Testing the harmonic approximation for a hindered plane rotor

(a) A plane rotor has H = −d²/dθ² + V with V = (1/2) cos θ + (1/2) cos 2θ, on 2π-periodic functions and in units of its rotational constant. E₀ is its lowest energy. Let C be the estimate of E₀ from the harmonic approximation at the minimum of V. Prove or refute the claim E₀ ≥ C.
(b) As in (a), with V = (1/2) cos θ + 2 cos 2θ.
(c) As in (a), with V = (1/2) cos θ + 4 cos 2θ.

Bounds are rounded outwards (lower ones down, upper ones up), and in the proof C is rounded towards E₀. Gaps and percentages come from the rounded numbers as printed.

(a) The ground state has no node, so work among states even in θ. With c = cos θ ∈ [−1, 1], V = c² + c/2 − 1/2.

V has its least value −9/16 at c = −1/4, where its second derivative in θ is 15/8. So C = −9/16 + √(15/16) = √15/4 − 9/16 > 0.405.

Take ψ = 1 − c/2, so that ψ′ = (1/2) sin θ. Averaging over the normalized measure, ⟨cⁿ⁺²⟩/⟨cⁿ⟩ = (n + 1)/(n + 2) and odd moments vanish, so ⟨c²⟩ = 1/2 and ⟨c⁴⟩ = 3/8. Then
  norm = ⟨c²/4 − c + 1⟩ = 1/8 + 1 = 9/8
  kinetic = ⟨−c²/4 + 1/4⟩ = −1/8 + 1/4 = 1/8
  potential = ⟨c⁴/4 − 7c³/8 + 3c²/8 + c − 1/2⟩ = 3/32 + 3/16 − 1/2 = −7/32
and E₀ ≤ (1/8 − 7/32)/(9/8) = −1/12 < −0.083. That is less than C, so the claim is false.

A valid lower bound. For real W(θ), integrating ‖ψ′ + Wψ‖² by parts gives H = A†A + U, with A = d/dθ + W and U = V + W′ − W². As A†A ≥ 0, E₀ ≥ inf U, and a number lies under U if the difference can be written with no negative term. With W = (bc + a) sin θ, U = b²c⁴ + 2abc³ + (a² − b² + 2b + 1)c² + (−2ab + a + 1/2)c − a² − b − 1/2, and inf U is largest near a = −0.295 and b = −0.444. For W = (−9c/20 − 3/10) sin θ,
  W′ = −9c²/10 − 3c/10 + 9/20 and W² = −81c⁴/400 − 27c³/100 + 9c²/80 + 27c/100 + 9/100
  U = 81c⁴/400 + 27c³/100 − c²/80 − 7c/100 − 7/50
  U + 4/25 = (81/400)(c² + 2c/3 − 1/4)² + (1 − c)(c/800 + 3/800) + 23/6400 ≥ 0
so E₀ ≥ −4/25 = −0.16.

So −0.160 ≤ E₀ ≤ −0.083, a gap of 17% of the zero-point energy (0.450). Numerically (uncertified) E₀ ≈ −0.1129. On the same scale the lower bound misses it by 10%, and the upper by 6.6%. C ≈ 0.4057 lies above the numerical E₀ by 115% of that scale.

(b) With c = cos θ ∈ [−1, 1], V = 4c² + c/2 − 2.

V has its least value −129/64 at c = −1/16, where its second derivative in θ is 255/32. So C = −129/64 + √(255/64) = √255/8 − 129/64 > −0.020.

Take ψ = 1 − c/4, so that ψ′ = (1/4) sin θ. Averaging over the normalized measure, ⟨cⁿ⁺²⟩/⟨cⁿ⟩ = (n + 1)/(n + 2) and odd moments vanish, so ⟨c²⟩ = 1/2 and ⟨c⁴⟩ = 3/8. Then
  norm = ⟨c²/16 − c/2 + 1⟩ = 1/32 + 1 = 33/32
  kinetic = ⟨−c²/16 + 1/16⟩ = −1/32 + 1/16 = 1/32
  potential = ⟨c⁴/4 − 63c³/32 + 29c²/8 + 3c/2 − 2⟩ = 3/32 + 29/16 − 2 = −3/32
and E₀ ≤ (1/32 − 3/32)/(33/32) = −2/33 < −0.060. That is less than C, so the claim is false.

A valid lower bound. With W = (bc + a) sin θ, U = b²c⁴ + 2abc³ + (a² − b² + 2b + 4)c² + (−2ab + a + 1/2)c − a² − b − 2, and inf U is largest near a = −0.156 and b = −1.44. For W = (−3c/2 − 1/6) sin θ,
  W′ = −3c² − c/6 + 3/2 and W² = −9c⁴/4 − c³/2 + 20c²/9 + c/2 + 1/36
  U = 9c⁴/4 + c³/2 − 11c²/9 − c/6 − 19/36
  U + 11/15 = 9c⁴/4 + c³/2 − 11c²/9 − c/6 + 37/180 = (9/4)(c² + c/9 − 3/10)² + (1/10)(c − 1/12)² + 17/7200 ≥ 0
so E₀ ≥ −11/15 > −0.734.

So −0.734 ≤ E₀ ≤ −0.060, a gap of 44% of the zero-point energy (1.53). Numerically (uncertified) E₀ ≈ −0.4860. On the same scale the lower bound misses it by 16%, and the upper by 28%. C ≈ −0.0195 lies above the numerical E₀ by 30% of that scale.

(c) With c = cos θ ∈ [−1, 1], V = 8c² + c/2 − 4.

V has its least value −513/128 at c = −1/32, where its second derivative in θ is 1023/64. So C = −513/128 + √(1023/128) > −1.19.

Take ψ = 1 − 3c²/4, so that ψ′ = (3c/2) sin θ. Averaging over the normalized measure, ⟨cⁿ⁺²⟩/⟨cⁿ⟩ = (n + 1)/(n + 2) and odd moments vanish, so ⟨c²⟩ = 1/2, ⟨c⁴⟩ = 3/8 and ⟨c⁶⟩ = 5/16. Then
  norm = ⟨9c⁴/16 − 3c²/2 + 1⟩ = 27/128 − 3/4 + 1 = 59/128
  kinetic = ⟨−9c⁴/4 + 9c²/4⟩ = −27/32 + 9/8 = 9/32
  potential = ⟨9c⁶/2 + 9c⁵/32 − 57c⁴/4 − 3c³/4 + 14c² + c/2 − 4⟩ = 45/32 − 171/32 + 7 − 4 = −15/16
and E₀ ≤ (9/32 − 15/16)/(59/128) = −84/59 < −1.42. That is less than C, so the claim is false.

A valid lower bound. With W = (bc + a) sin θ, U = b²c⁴ + 2abc³ + (a² − b² + 2b + 8)c² + (−2ab + a + 1/2)c − a² − b − 4, and inf U is largest near a = −0.104 and b = −2.29. For W = (−7c/3 − 1/12) sin θ,
  W′ = −14c²/3 − c/12 + 7/3 and W² = −49c⁴/9 − 7c³/18 + 87c²/16 + 7c/18 + 1/144
  U = 49c⁴/9 + 7c³/18 − 101c²/48 + c/36 − 241/144
  U + 97/50 = (49/9)(c² + c/28 − 1/5)² + (1/15)(c + 19/24)² + 59/8640 ≥ 0
so E₀ ≥ −97/50 = −1.94.

So −1.94 ≤ E₀ ≤ −1.42, a gap of 21% of the zero-point energy (2.48). Numerically (uncertified) E₀ ≈ −1.526. On the same scale the lower bound misses it by 17%, and the upper by 4.3%. C ≈ −1.181 lies above the numerical E₀ by 14% of that scale.